A sum of squares for a Heisenberg magnet on a strip of five triangles

Site i has spin sᵢ and spin vector Sᵢ (ħ = 1). Enclose the lowest eigenvalue E₀ of
  H = S₁·S₂ + 2S₁·S₃ + S₂·S₃ + S₂·S₄ + S₃·S₄ + S₃·S₅ + S₄·S₅ + S₄·S₆ + S₅·S₆ + 2S₅·S₇ + S₆·S₇, with all spins 1/2

Bounds are rounded outwards (lower ones down, upper ones up). Percentages come from the rounded numbers as printed.

The aim is to write the energy as a constant plus squares A†A, whose means cannot be negative. Write [i j] for 4Sᵢ·Sⱼ. For spins ½, [i j]² = 3 − 2[i j] and [i j][j k] + [j k][i j] = 2[i k]. H is unchanged by the site permutation (1 7)(2 6)(3 5). Average the ground state over the group that this generates, and write ≃ between operators that then have equal means. Let K = 4H ≃ 2[1 2] + 4[1 3] + 2[2 3] + 2[2 4] + 2[3 4] + [3 5], and take
  A₁ = 8 + 2[2 4] + [4 5] + 2[4 6]
    A₁² = 91 + 24[2 4] + 14[4 5] + 24[4 6] + 4[2 5] + 8[2 6] + 4[5 6] ≃ 91 + 48[2 4] + 14[3 4] + 4[2 5] + 8[2 6] + 4[2 3]
  A₂ = 3 − 2[1 4] − 2[1 5]
    A₂² = 33 − 20[1 4] − 20[1 5] + 8[4 5] ≃ 33 − 20[1 4] − 20[1 5] + 8[3 4]
  A₃ = 6 + [3 5] + [4 5] + 2[5 7]
    A₃² = 54 + 10[3 5] + 10[4 5] + 16[5 7] + 2[3 4] + 4[3 7] + 4[4 7] ≃ 54 + 10[3 5] + 12[3 4] + 16[1 3] + 4[1 5] + 4[1 4]
  A₄ = 3 + [5 6] + [5 7] + [6 7]
    A₄² = 18 + 6[5 6] + 6[5 7] + 6[6 7] ≃ 18 + 6[2 3] + 6[1 3] + 6[1 2]
Let W = 2A₁² + A₂² + 5A₃² + 16A₄², and compare it with the energy term by term:
operator | coefficient in W | in 48K
[1 2] | 16·6 = 96 | 96
[1 3] | 5·16 + 16·6 = 176 | 192
[2 3] | 2·4 + 16·6 = 104 | 96
[2 4] | 2·48 = 96 | 96
[3 4] | 2·14 + 8 + 5·12 = 96 | 96
[3 5] | 5·10 = 50 | 48
[2 5] | 2·4 = 8 | 0
[2 6] | 2·8 = 16 | 0
[1 4] | −20 + 5·4 = 0 | 0
[1 5] | −20 + 5·4 = 0 | 0
1 | 2·91 + 33 + 5·54 + 16·18 = 773 | 0
So 48K ≃ W − 773 + 16[1 3] − 8[2 3] − 2[3 5] − 8[2 5] − 16[2 6]. As ⟨W⟩ ≥ 0 and each bracket is −3 or 1, 4E₀ ≥ (−773 − 48 − 8 − 2 − 8 − 16)/48 = −285/16 = −17.8125.

For an upper bound, take 4a − 4b + c − d, where a = (1,3)(2,4)(5,7), b = (1,3)(4,6)(5,7), c = (1,4)(3,7)(5,6), d = (1,5)(2,3)(4,7) are products of singlets (↑↓ − ↓↑)/√2, with the free spin up. Between two of them, Sᵢ·Sⱼ is −3/4 or 3/4 times the overlap if their bonds link i to j in an odd or even number of steps, and otherwise 0. So
  ⟨a|H|a⟩ = (3/4)(−2 − 1 − 2) = −15/4
  ⟨a|b⟩ = −1/2, ⟨a|H|b⟩ = (−3/8)(−2 − 1 − 1 − 2) = 9/4
  ⟨a|c⟩ = −1/8, ⟨a|H|c⟩ = (−3/32)(1 − 2 − 1 − 1 + 1 + 1 + 1 − 1 − 1 − 2 + 1) = 9/32
  ⟨a|d⟩ = 1/4, ⟨a|H|d⟩ = (3/16)(1 − 2 − 1 − 1 + 1 + 1 + 1 − 2) = −3/8
  ⟨b|H|b⟩ = (3/4)(−2 − 1 − 2) = −15/4
  ⟨b|c⟩ = 1/4, ⟨b|H|c⟩ = (3/16)(−2 + 1 + 1 + 1 − 1 − 1 − 2 + 1) = −3/8
  ⟨b|d⟩ = −1/8, ⟨b|H|d⟩ = (−3/32)(1 − 2 − 1 − 1 + 1 + 1 + 1 − 1 − 1 − 2 + 1) = 9/32
  ⟨c|H|c⟩ = (3/4)(−1) = −3/4
  ⟨c|d⟩ = −1/8, ⟨c|H|d⟩ = (−3/32)(1 − 2 − 1 − 1 + 1 + 1 + 1 − 1 − 1 − 2 + 1) = 9/32
  ⟨d|H|d⟩ = (3/4)(−1) = −3/4
and ⟨H⟩ = [16·(−15/4) − 32·(9/4) + 8·(9/32) − 8·(−3/8) + 16·(−15/4) − 8·(−3/8) + 8·(9/32) − 3/4 − 2·(9/32) − 3/4]/[16 − 32·(−1/2) + 8·(−1/8) − 8·(1/4) + 16 − 8·(1/4) + 8·(−1/8) + 1 − 2·(−1/8) + 1] = −979/236 ≤ −4.1483.

Hence −4.4532 ≤ E₀ ≤ −4.1483, a gap of 7.3% of the trial energy's depth below the spectrum's mean (at 0). Numerically (uncertified) E₀ ≈ −4.1892, so the lower bound has 87% of the slack.